2 particles with the Gaussian core exp(−2r²) in a periodic 3D cell

2 identical classical particles lie in a periodic cell of volume 2, which is a cube. They and their images interact by v(r) = exp(−2r²). Enclose e₀, the least value of the energy per particle e.

Bounds, including the one on the difference from the infinite crystal, are rounded outwards (lower ones down, upper ones up). Gaps come from the printed bounds.

The edges are 1.26, 1.26, 1.26, and the wave exp(2πik·x) with indices (n₁ n₂ n₃) has k² = q/1.587, where q = n₁² + n₂² + n₃². Take Ewald's split v = s + w with w = v and s = 0, as this Gaussian is wide, and let a hat denote the Fourier transform. Then e = b + ½ Σ s(r) + ½ Σ m ŵ(k). The first sum is over a particle's partners and images, averaged over particles, and the second over k ≠ 0, with m = |Σ exp(2πik·x)|²/4. The constant is b = [ŵ(0) − w(0)]/2 = 0.484350622. Both sums are nonnegative, so e₀ ≥ 0.4843.

A Bravais lattice fits if its reciprocal basis has integer indices with determinant ±2. The best found are:
basis | q | first three r (partners) | ½ Σ m ŵ | e, at most
(1 0 1) (0 1 1) (0 1 −1) | 2, 2, 2 | 1.091 (8), 1.26 (6), 1.782 (12) | 0.023580786 | 0.50793141
(1 0 0) (0 1 1) (0 1 −1) | 1, 2, 2 | 0.891 (4), 1.26 (6), 1.543 (8) | 0.0965 | 0.5809
(1 0 0) (0 1 0) (0 0 2) | 1, 1, 4 | 0.63 (2), 1.26 (6), 1.409 (8) | 0.184 | 0.669
None of 303 numerical descents beats the first.

Following Delsarte and Yudin, move a function g(x) = Σ g_k cos(2πk·x)/2 from the first sum to the second. Both stay nonnegative if g lies below s summed over images and g_k ≥ −ŵ(k), and the bound rises by [g₀ − g(0)]/2. Linear programs find g, and Taylor bounds on boxes prove the inequality. Gaps are relative to the 0.0236 between b and the upper bound. Unused waves have g_k = 0, so their ½ Σ m ŵ is dropped, which is listed for the best trial on the same scale. The relaxed (dual) optimum can give an unused wave an impossible m ≤ −0.002, and the first with k² < 5.5 is named.
q up to | waves | lower bound | gap | dropped | violated | seconds
1 | 6 | no gain | – | 100% | – | 0.1
3 | 26 | 0.5079077 | 0.10% | 0.10% | – | 0.1 (second of two passes)
5 | 56 | 0.50793121 | 0.00085% | under 0.1% | – | 0.1 (second of two passes)
So 0.50793121 ≤ e₀ ≤ 0.50793141. The smallest gaps also reflect the solver's tolerance, which tightens from row to row.

The waves of the best certificate, with m averaged over those related by symmetry (uncertified; 0 means zero within the solvers' tolerance):
indices | number | q | k | ŵ | ŵ + g_k | m, relaxed | m, trial
(1 0 0) | 6 | 1 | 0.794 | 0.0879 | 0.0020 | 0 | 0
(1 1 0) | 12 | 2 | 1.122 | 0.00393 | 0 | 1 | 1
(1 1 1) | 8 | 3 | 1.375 | 0.000175 | 0.00084 | 0 | 0
(2 0 0) | 6 | 4 | 1.587 | 7.83×10⁻⁶ | 0 | 1 | 1
(2 1 0) | 24 | 5 | 1.775 | 3.50×10⁻⁷ | 0.00030 | 0 | 0

The infinite bcc crystal has e = 0.50793141. The trial matches that, and nothing in this cell is more than 2.0×10⁻⁷ lower.